A sum of squares for spinless fermions on a graph of five sites and seven bonds

The c are fermion operators, and n = c†c. There are N particles. Enclose the lowest eigenvalue E₀ of
  H = 4n₁n₂ + n₁n₃ + n₁n₄ + 4n₂n₅ + 4n₃n₄ + n₃n₅ + n₄n₅ − (c†₁c₂ + c†₁c₃ + c†₁c₄ + c†₂c₅ + c†₃c₄ + c†₃c₅ + c†₄c₅ + h.c.); N = 3

Bounds are rounded outwards (lower ones down, upper ones up). Unless stated otherwise, percentages come from the rounded numbers as printed.

The aim is to write the energy as a constant plus squares A†A, whose means cannot be negative. H is unchanged by complex conjugation and the site permutations (1 5) and (3 4). Average the ground state over the group that these generate, and write ≃ between operators that then have equal means. Then H ≃ −4c†₁c₂ − 8c†₁c₃ − 2c†₃c₄ + 8n₁n₂ + 4n₁n₃ + 4n₃n₄. Take
  A₁ = 8c†₁ + 4c†₂ − 2n₂c†₁ − 3n₃c†₁ − 3n₄c†₁ − 3n₅c†₂
    A₁†A₁ = 80 − 64n₁ − 44n₂ − 39n₃ − 39n₄ − 15n₅ + 28n₁n₂ + 39n₁n₃ + 39n₁n₄ + 12n₂n₃ + 12n₂n₄ + 15n₂n₅ + 18n₃n₄ − 12n₁n₂n₃ − 12n₁n₂n₄ − 18n₁n₃n₄ − (24c†₁c₂ − 12n₃c†₁c₂ − 12n₄c†₁c₂ − 18n₅c†₁c₂ + 9n₃n₅c†₁c₂ + 9n₄n₅c†₁c₂ + h.c.) ≃ 80 − 79n₁ − 44n₂ − 78n₃ − 48c†₁c₂ + 43n₁n₂ + 78n₁n₃ + 24n₂n₃ + 18n₃n₄ + 36n₁c†₂c₅ + 48n₃c†₁c₂ − 24n₁n₂n₃ − 18n₁n₃n₄ − 36n₁n₃c†₂c₅
  A₂ = n₂ − 4n₄ + 2c†₁c₂ + 2c†₃c₅ + 2c†₄c₅ + 3n₄n₅
    A₂†A₂ = 5n₂ + 16n₄ + 8n₅ − 4n₁n₂ − 8n₂n₄ − 4n₃n₅ − 19n₄n₅ + 6n₂n₄n₅ − (8c†₄c₅ − 2n₂c†₃c₅ − 2n₂c†₄c₅ + 8n₄c†₁c₂ + 8n₄c†₃c₅ + 4n₅c†₃c₄ − 4c†₁c†₅c₃c₂ − 4c†₁c†₅c₄c₂ − 6n₄n₅c†₁c₂ + h.c.) ≃ 8n₁ + 5n₂ + 16n₃ − 16c†₁c₃ − 4n₁n₂ − 23n₁n₃ − 8n₂n₃ − 8n₁c†₃c₄ + 8n₂c†₁c₃ − 16n₃c†₁c₂ − 16n₃c†₁c₄ + 6n₁n₂n₃ + 12n₁n₃c†₂c₅
  A₃ = 2c†₁c₃ + 3c†₂c₅ − 6n₁n₂
    A₃†A₃ = 4n₃ + 9n₅ + 36n₁n₂ − 4n₁n₃ − 9n₂n₅ − (18n₁c†₂c₅ + 12n₂c†₁c₃ + 6c†₁c†₅c₃c₂ + h.c.) ≃ 9n₁ + 4n₃ + 27n₁n₂ − 4n₁n₃ − 36n₁c†₂c₅ − 24n₂c†₁c₃
  A₄ = 7c†₁c†₃ + 2c†₁c†₄ − 6c†₃c†₄ (a Q condition, as squares of pairs c†c† are called)
    A₄†A₄ = 89 − 53n₁ − 85n₃ − 40n₄ + 49n₁n₃ + 4n₁n₄ + 36n₃n₄ + (12c†₁c₃ − 42c†₁c₄ − 14c†₃c₄ + 14n₁c†₃c₄ + 42n₃c†₁c₄ − 12n₄c†₁c₃ + h.c.) ≃ 89 − 53n₁ − 125n₃ − 60c†₁c₃ − 28c†₃c₄ + 53n₁n₃ + 36n₃n₄ + 28n₁c†₃c₄ + 60n₃c†₁c₄
  A₅ = c†₂c†₅ (a Q condition)
    A₅†A₅ = 1 − n₂ − n₅ + n₂n₅ ≃ 1 − n₁ − n₂ + n₁n₂
  (Σn − 3) ≃ −3 + 2n₁ + n₂ + 2n₃, whose mean is 0
Let W = 5A₁†A₁ + 15A₂†A₂ + 5A₃†A₃ + 4A₄†A₄ + 188A₅†A₅ + 315(Σn − 3), and compare it with the energy term by term:
operator | coefficient in W | in 60H
c†₁c₂ | 5·(−48) = −240 | −240
c†₁c₃ | 15·(−16) + 4·(−60) = −480 | −480
c†₃c₄ | 4·(−28) = −112 | −120
n₁n₂ | 5·43 + 15·(−4) + 5·27 + 188 = 478 | 480
n₁n₃ | 5·78 + 15·(−23) + 5·(−4) + 4·53 = 237 | 240
n₃n₄ | 5·18 + 4·36 = 234 | 240
n₂ | 5·(−44) + 15·5 + 188·(−1) + 315 = −18 | 0
n₃c†₁c₂ | 5·48 + 15·(−16) = 0 | 0
n₁ | 5·(−79) + 15·8 + 5·9 + 4·(−53) + 188·(−1) + 315·2 = 0 | 0
n₃ | 5·(−78) + 15·16 + 5·4 + 4·(−125) + 315·2 = 0 | 0
n₁c†₂c₅ | 5·36 + 5·(−36) = 0 | 0
n₂n₃ | 5·24 + 15·(−8) = 0 | 0
n₁n₂n₃ | 5·(−24) + 15·6 = −30 | 0
n₁n₃n₄ | 5·(−18) = −90 | 0
n₁n₃c†₂c₅ | 5·(−36) + 15·12 = 0 | 0
n₂c†₁c₃ | 15·8 + 5·(−24) = 0 | 0
n₃c†₁c₄ | 15·(−16) + 4·60 = 0 | 0
n₁c†₃c₄ | 15·(−8) + 4·28 = −8 | 0
1 | 5·80 + 4·89 + 188 + 315·(−3) = −1 | 0
So 60H ≃ W + 1 + 18n₂ − 8c†₃c₄ + 2n₁n₂ + 3n₁n₃ + 6n₃n₄ + 8n₁c†₃c₄ + 30n₁n₂n₃ + 90n₁n₃n₄. As ⟨W⟩ ≥ 0 and products of n's have means in [0, 1] and the other terms in [−½, ½], E₀ ≥ (1 − 4 − 4)/60 = −7/60 ≥ −0.1167.

For an upper bound, take the state (unnormalized; a ket lists its sites' occupations, and its own creation operators stand in the order of those sites):
  2|11100⟩ + 2|11010⟩ + |11001⟩ − 6|10101⟩ − 6|10011⟩ − 2|01101⟩ − 2|01011⟩ on sites 1, 2, 3, 4 and 5, with ⟨c†₁c₂⟩ = ⟨c†₂c₅⟩ = 24/89, ⟨c†₁c₃⟩ = ⟨c†₁c₄⟩ = ⟨c†₃c₅⟩ = ⟨c†₄c₅⟩ = 2/89, ⟨c†₃c₄⟩ = 44/89, ⟨n₁n₂⟩ = ⟨n₂n₅⟩ = 9/89, ⟨n₁n₃⟩ = ⟨n₁n₄⟩ = ⟨n₃n₅⟩ = ⟨n₄n₅⟩ = 40/89, ⟨n₃n₄⟩ = 0
This gives −4·(24/89) − 8·(2/89) − 2·(44/89) = −200/89 from the hopping and 8·(9/89) + 4·(40/89) = 232/89 from the interaction. So ⟨H⟩ = 32/89 ≤ 0.3596.

Hence −0.1167 ≤ E₀ ≤ 0.3596, a gap of 21% of the energy that the trial state gains by hopping (2.247). Numerically (uncertified) E₀ ≈ 0.3586, so the lower bound has over 99% of the slack. Of the unrounded lower bound's slack in the ground state, in shares rounded to add up, the squares in turn hold under 1%, 32%, 18%, 2%, 0%, and the leftover terms 48%.